The first gap of the optical superlattice 5 cos 6x + 4 cos 10x

An atom on the infinite line has H = −d²/dx² + V with V = 5 cos 6x + 4 cos 10x, of period π, in recoil units. Bound the gap between bands 1 and 2.

Bounds are rounded outwards (lower ones down, upper ones up). Percentages, and bounds on the gap for this V, come from the printed numbers.

V is even, so by Floquet theory gap n lies between the levels aₙ and bₙ that grow out of cos nx and sin nx. Here they are a₁ and b₁, of antiperiod π. Adding the amplitudes gives V ≥ v = −9.

a₁ is the lowest level among cos x, cos 3x, cos 5x, …, where
V cos x = 2.5 cos 5x + 2.5 cos 7x + 2 cos 9x + 2 cos 11x
V cos 3x = 2.5 cos 3x + 2 cos 7x + 2.5 cos 9x + 2 cos 13x
V cos 5x = 2.5 cos x + 2 cos 5x + 2.5 cos 11x + 2 cos 15x
V cos 7x = 2.5 cos x + 2 cos 3x + 2.5 cos 13x + 2 cos 17x
V cos 9x = 2 cos x + 2.5 cos 3x + 2.5 cos 15x + 2 cos 19x
Twice the mean of f(H − E)g, for f and g up to cos 9x, is the matrix

  [1 − E, 0, 2.5, 2.5, 2]
  [0, 11.5 − E, 0, 2, 2.5]
  [2.5, 0, 27 − E, 0, 0]
  [2.5, 2, 0, 49 − E, 0]
  [2, 2.5, 0, 0, 81 − E]

At E = 0.583 its pivots in Gaussian elimination (exact in sign) are 0.417, 10.9, 11.4, 13.4 and −1.53. As one is negative, min–max gives a₁ < 0.583. On the omitted waves H − E ≥ q² + v − E, where q ≥ 11 is the wave number. So the Schur complement is at least the matrix minus Σ uuᵀ/(q² + v − E), with u each wave's column of couplings. For the lower bound take E = 0.554:

omitted | u | denominator
cos 11x | (2, 0, 2.5, 0, 0) | 121 − 9 − 0.554 = 111.446
cos 13x | (0, 2, 0, 2.5, 0) | 169 − 9 − 0.554 = 159.446
cos 15x | (0, 0, 2, 0, 2.5) | 225 − 9 − 0.554 = 215.446
cos 17x | (0, 0, 0, 2, 0) | 289 − 9 − 0.554 = 279.446
cos 19x | (0, 0, 0, 0, 2) | 361 − 9 − 0.554 = 351.446

The entries that change are
(1, 1): 0.446 − 4/111.446 ≈ 0.4101082
(1, 3): 2.5 − 5/111.446 ≈ 2.4551352
(2, 2): 10.946 − 4/159.446 ≈ 10.9209131
(2, 4): 2 − 5/159.446 ≈ 1.9686414
(3, 3): 26.446 − 6.25/111.446 − 4/215.446 ≈ 26.3713529
(3, 5): 0 − 5/215.446 ≈ −0.0232077
(4, 4): 48.446 − 6.25/159.446 − 4/279.446 ≈ 48.3924877
(5, 5): 80.446 − 6.25/215.446 − 4/351.446 ≈ 80.4056089

The pivots become 0.410, 10.9, 11.7, 13.6 and 0.0520. As none is negative, a₁ ≥ 0.554.

b₁ is the lowest level among sin x, sin 3x, sin 5x, …, where
V sin x = −2.5 sin 5x + 2.5 sin 7x − 2 sin 9x + 2 sin 11x
V sin 3x = −2.5 sin 3x − 2 sin 7x + 2.5 sin 9x + 2 sin 13x
V sin 5x = −2.5 sin x − 2 sin 5x + 2.5 sin 11x + 2 sin 15x
V sin 7x = 2.5 sin x − 2 sin 3x + 2.5 sin 13x + 2 sin 17x
V sin 9x = −2 sin x + 2.5 sin 3x + 2.5 sin 15x + 2 sin 19x
Up to sin 9x the matrix is

  [1 − E, 0, −2.5, 2.5, −2]
  [0, 6.5 − E, 0, −2, 2.5]
  [−2.5, 0, 23 − E, 0, 0]
  [2.5, −2, 0, 49 − E, 0]
  [−2, 2.5, 0, 0, 81 − E]

At E = 0.539 its pivots are 0.461, 5.96, 8.90, 13.6 and −1.00. As one is negative, b₁ < 0.539. For the lower bound take E = 0.491:

omitted | u | denominator
sin 11x | (2, 0, 2.5, 0, 0) | 121 − 9 − 0.491 = 111.509
sin 13x | (0, 2, 0, 2.5, 0) | 169 − 9 − 0.491 = 159.509
sin 15x | (0, 0, 2, 0, 2.5) | 225 − 9 − 0.491 = 215.509
sin 17x | (0, 0, 0, 2, 0) | 289 − 9 − 0.491 = 279.509
sin 19x | (0, 0, 0, 0, 2) | 361 − 9 − 0.491 = 351.509

The entries that change are
(1, 1): 0.509 − 4/111.509 ≈ 0.47313
(1, 3): −2.5 − 5/111.509 ≈ −2.54484
(2, 2): 6.009 − 4/159.509 ≈ 5.98392
(2, 4): −2 − 5/159.509 ≈ −2.03135
(3, 3): 22.509 − 6.25/111.509 − 4/215.509 ≈ 22.43439
(3, 5): 0 − 5/215.509 ≈ −0.02320
(4, 4): 48.509 − 6.25/159.509 − 4/279.509 ≈ 48.45551
(5, 5): 80.509 − 6.25/215.509 − 4/351.509 ≈ 80.46862

The pivots become 0.473, 5.98, 8.75, 13.9 and 1.24. As none is negative, b₁ ≥ 0.491.

So 0.015 ≤ a₁ − b₁ ≤ 0.092. With other numbers of waves in each sector:

waves | b₁ | a₁ | uncertainty/gap | time
1 | [−0.1, 1.1] | [−0.1, 1.1] | 3944% | 2 ms
2 | [0.34, 1.01] | [0.34, 1.01] | 2202% | 2 ms
3 | [0.45, 0.72] | [0.51, 0.77] | 871% | 2 ms
4 | [0.48, 0.60] | [0.547, 0.633] | 339% | 2 ms
5 | [0.491, 0.539] | [0.554, 0.583] | 127% | 2 ms
6 | [0.49521, 0.49591] | [0.55606, 0.55650] | 1.9% | 2 ms
7 | [0.49522, 0.49571] | [0.55607, 0.55644] | 1.4% | 2 ms
8 | [0.495236, 0.495331] | [0.556082, 0.556162] | 0.29% | 2 ms
9 | [0.495238, 0.495251] | [0.5560846, 0.5560932] | 0.035% | 2 ms
10 | [0.4952388, 0.4952428] | [0.5560848, 0.5560865] | 0.0094% | 2 ms
11 | [0.49523895, 0.49523900] | [0.55608487, 0.55608490] | 0.00013% | 3 ms

The gap therefore lies in [0.06084587, 0.06084595]. Against a₁ ≈ 0.55608, the upper bound from five waves, 0.58205, is 0.02597 too high and the lower one, 0.55403, is 0.00205 too low. Using the smallest denominator throughout would leave it 0.00242 too low. Aronszajn's projection of V − v on the same waves leaves it 0.00184 too low.

A band's Wannier function is centred on x = 0 if its two edges have the same parity, and on π/2 otherwise (Kohn, Zak). Certified with up to 24 waves, and rounded outwards:

band | bottom | top | centre
1 | a₀ ≥ −0.429 | b₁ ≤ 0.496 | π/2
2 | a₁ ≥ 0.556 | a₂ ≤ 3.144 | 0
3 | b₂ ≥ 3.459 | b₃ ≤ 6.301 | 0

Changing one amplitude:

amplitude of cos 10x | a₁ − b₁
−4 | [−0.0563, −0.0562]
0 | 0, as the period shortens
2 | [0.0298, 0.0299]
4 | [0.0608, 0.0609]
8 | [0.126, 0.127]
12 | [0.197, 0.198]